A particle in a polyiamond of 44 triangles

·· ·· ·· ▲A ▼B ▲C ▼D ▲E ·· ··
·· ▼F ▲G ▼H ▲I ▼J ▲K ▼L ▲M ▼N
·· ▲O ▼P ▲Q ▼R ▲S ▼T ▲U ▼V ▲W
▲X ▼Y ▲Z ▼a ▲b ▼c ▲d ▼e ▲f ··
▼g ▲h ▼i ▲j ▼k ▲l ▼m ·· ·· ··
·· ▼n ▲o ▼p ▲q ▼r ·· ·· ·· ··

These equilateral triangles of side 1 are joined along their common edges. Bound the lowest eigenvalue λ₁ of the continuum −∇² with hard walls. How much must be known about the higher levels?

Bounds are rounded outwards (lower ones down, upper ones up), and the tabulated levels μ are rounded down and Ritz values up. Gaps come from the printed bounds.

The area is 11√3, so Faber–Krahn gives λ₁ ≥ 0.9535. Along the three lattice directions, chord lengths ℓ are at most (6, 5, 5) in Q, a and b; (5, 5, 5) in G and P; (6, 5, 4) in I, J, K, R, S, T, Z, c and k. Each chord costs at least π²/ℓ², |∇ψ|² is 2/3 of the three squared derivatives' sum, and no triangle, listed or not, has a smaller Σ1/ℓ² than the first, so λ₁ ≥ (2π²/3)(1/36 + 1/25 + 1/25) ≥ 0.7091.

Crouzeix–Raviart functions are linear on each triangle and match only at edge midpoints. Their lowest level μ obeys μu = 16u − 4s, where s sums u over the other edges of an edge's two triangles. By Collatz–Wielandt, the largest s/u for any positive u on the 56 inner edges bounds μ from below:

edge | u | s | s/u ≤
AB | 16 | 33 + 24 = 57 | 3.563
AH | 33 | 16 + 45 + 62 = 123 | 3.728
BC | 24 | 16 + 24 + 50 = 90 | 3.750
CD | 24 | 24 + 50 + 15 = 89 | 3.709
CJ | 50 | 24 + 24 + 70 + 67 = 185 | 3.700
DE | 15 | 24 + 29 = 53 | 3.534
EL | 29 | 15 + 56 + 38 = 109 | 3.759
FG | 25 | 45 + 48 = 93 | 3.720
GH | 45 | 33 + 25 + 48 + 62 = 168 | 3.734
GP | 48 | 25 + 45 + 40 + 70 = 180 | 3.750
HI | 62 | 33 + 45 + 70 + 84 = 232 | 3.742
IJ | 70 | 50 + 62 + 84 + 67 = 263 | 3.758
IR | 84 | 62 + 70 + 89 + 94 = 315 | 3.750
JK | 67 | 50 + 70 + 56 + 75 = 251 | 3.747
KL | 56 | 29 + 67 + 75 + 38 = 209 | 3.733
KT | 75 | 67 + 56 + 88 + 71 = 282 | 3.760
LM | 38 | 29 + 56 + 20 + 35 = 140 | 3.685
MN | 20 | 38 + 35 = 73 | 3.650
MV | 35 | 38 + 20 + 49 + 23 = 130 | 3.715
OP | 40 | 48 + 31 + 70 = 149 | 3.725
OY | 31 | 40 + 25 + 51 = 116 | 3.742
PQ | 70 | 48 + 40 + 89 + 86 = 263 | 3.758
QR | 89 | 84 + 70 + 86 + 94 = 334 | 3.753
Qa | 86 | 70 + 89 + 76 + 87 = 322 | 3.745
RS | 94 | 84 + 89 + 88 + 91 = 352 | 3.745
ST | 88 | 75 + 94 + 91 + 71 = 331 | 3.762
Sc | 91 | 94 + 88 + 87 + 73 = 342 | 3.759
TU | 71 | 75 + 88 + 49 + 54 = 266 | 3.747
UV | 49 | 35 + 71 + 54 + 23 = 183 | 3.735
Ue | 54 | 71 + 49 + 53 + 29 = 202 | 3.741
VW | 23 | 35 + 49 = 84 | 3.653
XY | 25 | 31 + 12 + 51 = 94 | 3.760
Xg | 12 | 25 + 19 = 44 | 3.667
YZ | 51 | 31 + 25 + 76 + 59 = 191 | 3.746
Za | 76 | 86 + 51 + 59 + 87 = 283 | 3.724
Zi | 59 | 51 + 76 + 40 + 53 = 220 | 3.729
ab | 87 | 86 + 76 + 87 + 76 = 325 | 3.736
bc | 87 | 91 + 87 + 76 + 73 = 327 | 3.759
bk | 76 | 87 + 87 + 59 + 52 = 285 | 3.750
cd | 73 | 91 + 87 + 53 + 43 = 274 | 3.754
de | 53 | 54 + 73 + 43 + 29 = 199 | 3.755
dm | 43 | 73 + 53 + 33 = 159 | 3.698
ef | 29 | 54 + 53 = 107 | 3.690
gh | 19 | 12 + 40 + 19 = 71 | 3.737
hi | 40 | 59 + 19 + 19 + 53 = 150 | 3.750
hn | 19 | 19 + 40 + 11 = 70 | 3.685
ij | 53 | 59 + 40 + 59 + 40 = 198 | 3.736
jk | 59 | 76 + 53 + 40 + 52 = 221 | 3.746
jp | 40 | 53 + 59 + 19 + 19 = 150 | 3.750
kl | 52 | 76 + 59 + 33 + 26 = 194 | 3.731
lm | 33 | 43 + 52 + 26 = 121 | 3.667
lr | 26 | 52 + 33 + 12 = 97 | 3.731
no | 11 | 19 + 19 = 38 | 3.455
op | 19 | 40 + 11 + 19 = 70 | 3.685
pq | 19 | 40 + 19 + 12 = 71 | 3.737
qr | 12 | 26 + 19 = 45 | 3.750

So μ ≥ 16 − 4×331/88 = 21/22, from ST. Liu's bound 1/λ₁ ≤ 1/μ + (0.1893h)² allows for what such functions miss on triangles of side h. With h = 1 it gives λ₁ ≥ 0.9229. From above, take a continuous piecewise linear ψ with these values on the lattice with h = 1/2, where dots lie on the wall:

                 ·   ·   ·   ·   ·
               ·   3   5   5   3   ·
     ·   ·   ·   6   9   9   8   5   ·   ·   ·
       ·   3   8  12  14  13  10   5   2   ·
         ·   8  14  17  17  14   9   5   ·
       ·   8  14  18  19  17  12   7   2   ·
     ·   7  13  18  20  19  14   8   ·   ·   ·
   ·   5  11  16  19  18  14   8   3   ·
 ·   3   8  13  16  16  13   8   ·   ·   ·
   ·   4   9  12  13  11   7   ·
     ·   4   7   9   8   5   ·
       ·   3   4   4   3   ·
         ·   ·   ·   ·   ·

With Σψ² = 8408 and Σψψ′ = 23427 over neighbouring pairs, λ₁ ≤ 32(25224 − 23427)/(25224 + 23427) ≤ 1.182. On finer meshes, the same two methods give:

h | edges | μ | lower | upper | gap/upper | time
1/2 | 244 | 1.0927 | 1.082 | 1.172 | 7.7% | 20 ms
1/4 | 1016 | 1.114 | 1.111 | 1.142 | 2.7% | 30 ms
1/8 | 4144 | 1.121 | 1.120 | 1.132 | 1.1% | 90 ms
1/16 | 16736 | 1.1242 | 1.1240 | 1.1278 | 0.34% | 0.9 s (also bounding λ₂ to λ₅)

The finest mesh also proves λ₂ ≥ ρ = 2.21. For a normalized trial state u of energy Λ < ρ and a field σ with div σ = −Λu, let η² = ∫|σ − ∇u|². Lehmann–Goerisch gives 1/λ₁ ≤ 1/Λ + ρη²/(Λ²(ρ − Λ)).

degree | triangles | η² | lower | upper Λ | gap/upper | time
2 | 176 | 0.0064 | 1.117 | 1.1306 | 1.2% | 10 ms
4 | 176 | 0.0014 | 1.1239 | 1.12682 | 0.26% | 30 ms
2 | 296, graded | 0.00096 | 1.1248 | 1.1268 | 0.18% | 20 ms
4 | 416, graded | 7.0×10⁻⁶ | 1.125906 | 1.125921 | 0.0013% | 80 ms

Keep degree 4 without grading, whose lowest Ritz values are 1.1269, 2.216, 3.427 and 3.965. With n states, ρ must bound level n + 1 and exceed the n-th of these.

n | source of ρ | ρ | λ₁ ≥ | gap/1.1269
1 | two equal discs (Krahn–Szegő) | 1.90 | 1.1233 | 0.32%
1 | h = 1/2 | 2.12 | 1.1237 | 0.28%
1 | h = 1/4 | 2.18 | 1.1238 | 0.28%
1 | h = 1/16 | 2.21 | 1.1239 | 0.27%
2 | h = 1/16 | 3.41 | 1.1246 | 0.20%
4 | h = 1/16 | 4.75 | 1.1249 | 0.18%